Heat-bath dynamics of sequences of 5 letters with forbidden neighbours

Each site of an infinite chain holds one of a, b, c, d, e. There may be no string be, ce, de, eb, ec or ed. All allowed configurations have equal weight. At rate 1 each site is redrawn given all the others. Bound the generator's gap Δ in equilibrium.

All bounds are rounded outwards (lower ones down, upper ones up). The percentage width comes from the printed bounds.

Minus the generator is H = Σhᵢ, with projectors hᵢ = 1 − (conditional average over site i). In each context, with a dot for that site, the odds of a:b:c:d:e are
1:1:1:1:1 in a·a
1:1:1:1:0 in a·b a·c a·d b·a b·b b·c b·d c·a c·b c·c c·d d·a d·b d·c d·d
1:0:0:0:1 in a·e e·a e·e
Elsewhere its value is forced.
The moves connect all fillings of 2 or more sites, so only constants are invariant.

Path coupling gives Δ ≥ κ if a one-site difference between two copies always heals faster, by κ, than it spreads. The same update rule extends to forbidden configurations, so the copies may pass through those. The difference heals at rate 1, and spreads at the total variation by which it shifts a neighbour's law. When the site beyond is a, b, c, d, e, that is:
difference | either side | worst total
a/b | 1/5, 0, 0, 0, 1/2 | 1
a/c | 1/5, 0, 0, 0, 1/2 | 1
a/d | 1/5, 0, 0, 0, 1/2 | 1
a/e | 3/5, 3/4, 3/4, 3/4, 0 | 3/2
b/c | 0, 0, 0, 0, 0 | 0
b/d | 0, 0, 0, 0, 0 | 0
b/e | 3/4, 3/4, 3/4, 3/4, 1/2 | 3/2
c/d | 0, 0, 0, 0, 0 | 0
c/e | 3/4, 3/4, 3/4, 3/4, 1/2 | 3/2
d/e | 3/4, 3/4, 3/4, 3/4, 1/2 | 3/2
So κ = 1 − 3/2 = −1/2, which fails.

H² is H plus anticommutators, and only nearby ones can be negative. They obey {hᵢ,hⱼ} ≥ −c(hᵢ + hⱼ), with c the largest canonical correlation below 1 between the two sites, given the rest. The leading cases, one for each nonzero value:
context | joint weights | c²
a··a | [[1,1,1,1,1], [1,1,1,1,0], [1,1,1,1,0], [1,1,1,1,0], [1,0,0,0,1]] | 1600x² − 564x + 9 = 0, x = 0.336
a··b | [[1,1,1,1,0], [1,1,1,1,0], [1,1,1,1,0], [1,1,1,1,0], [1,0,0,0,0]] | 3/20
a··e | [[1,0,0,0,1], [1,0,0,0,0], [1,0,0,0,0], [1,0,0,0,0], [1,0,0,0,1]] | 3/10
b··e | [[1,0,0,0,1], [1,0,0,0,0], [1,0,0,0,0], [1,0,0,0,0], [0,0,0,0,0]] | 3/8
So c ≤ 0.613: H² ≥ (1 − 2c)H has coefficient −0.226 and fails.

The transfer matrix on a, b, c, d, e is [[1,1,1,1,1], [1,1,1,1,0], [1,1,1,1,0], [1,1,1,1,0], [1,0,0,0,1]]. From x²(x³ − 5x² + 3x + 3) = 0 its top eigenvalue is 4.086, with eigenvector (1, 0.9207, 0.9207, 0.9207, 0.3240). Unrounded, these give P(a) = 0.274, P(b) = 0.232, P(c) = 0.232, P(d) = 0.232, P(e) = 0.0288, which add up to 1 before rounding.

Upper bounds. A test function Σₓe^(ikx)uₓ gives Δ ≤ f/S, its Dirichlet form over its variance, per site. Below, [w] is 1 where the string w occurs and 0 elsewhere. For u = [e] at k = 0, f sums probability × rate × |change|² over one direction of each move that contributes: a(e→a)a 0.01642 × 1/5 × 1; a(e→a)e 0.005320 × 1/2 × 1; a(e→b)a 0.01642 × 1/5 × 1; a(e→c)a 0.01642 × 1/5 × 1; a(e→d)a 0.01642 × 1/5 × 1; e(e→a) 0.007044 × 1/2 × 1. S is the Fourier sum of the covariances at all distances, and both come from unrounded values. The best few distinct bounds from each length of string, with k the best multiple of π/2 or π/3 for each u:
u | mean | covariance at distance 0, 1, … | k | S | f | Δ ≤
[a] | 0.274 | 0.199, −0.00806, 0.00695 | π | 0.2275 | 0.1813 | 0.797
[e] | 0.0288 | 0.0280, 0.00622, 0.00262 | 0 | 0.04828 | 0.01932 | 0.401
[a] − [e] | 0.245 | 0.243, −0.0295, 0.00407 | π | 0.3109 | 0.2195 | 0.707
[b] − [e] | 0.204 | 0.220, 0.0225, 0.00787 | 0 | 0.289 | 0.201 | 0.696
[ae] | 0.0217 | 0.0213, −0.000473, 0.000829 | 0 | 0.02253 | 0.01400 | 0.622
[ee] | 0.00704 | 0.00699, 0.00167, 0.000372 | 0 | 0.01156 | 0.008767 | 0.759
Optimizing u on 2, 3, 4 sites (14, 58, 236 parameters, 0.2 s) gives Δ ≤ 0.331, 0.303, 0.300 at k = 0.

Lower bounds. Let εₘ be the least nonzero level of m consecutive terms with the worst fixed boundary. Terms more than 1 apart commute, so their products are ≥ 0, and ‖h‖ ≤ 1. Squaring the block and adding its translates, as Knabe did, then gives Δ ≥ (mεₘ − 1)/(m − 1). Gosset and Mozgunov's weights j(m + 1 − j) on the terms give (25/21)(ε₄ − 1/5) at m = 4. A semidefinite program also finds a γ for which H² − γH splits into positive m-term pieces and positive distant products, so Δ ≥ γ.
m | largest matrix | εₘ ≥ | that boundary | Knabe | Gosset–Mozgunov | unknowns in the program | γ | seconds
2 | 19 | 0.3876 | b…e | none | none | 103 | fails (≈ −0.18) | 0.06
3 | 77 | 0.3066 | a…e | none | 0.00916 | 2175 | 0.193 | 3
4 | 313 | 0.2627 | e…e | 0.0169 | 0.0746 | – | not run | 0.5

So 0.193 ≤ Δ ≤ 0.300, a width of 36% of the upper bound.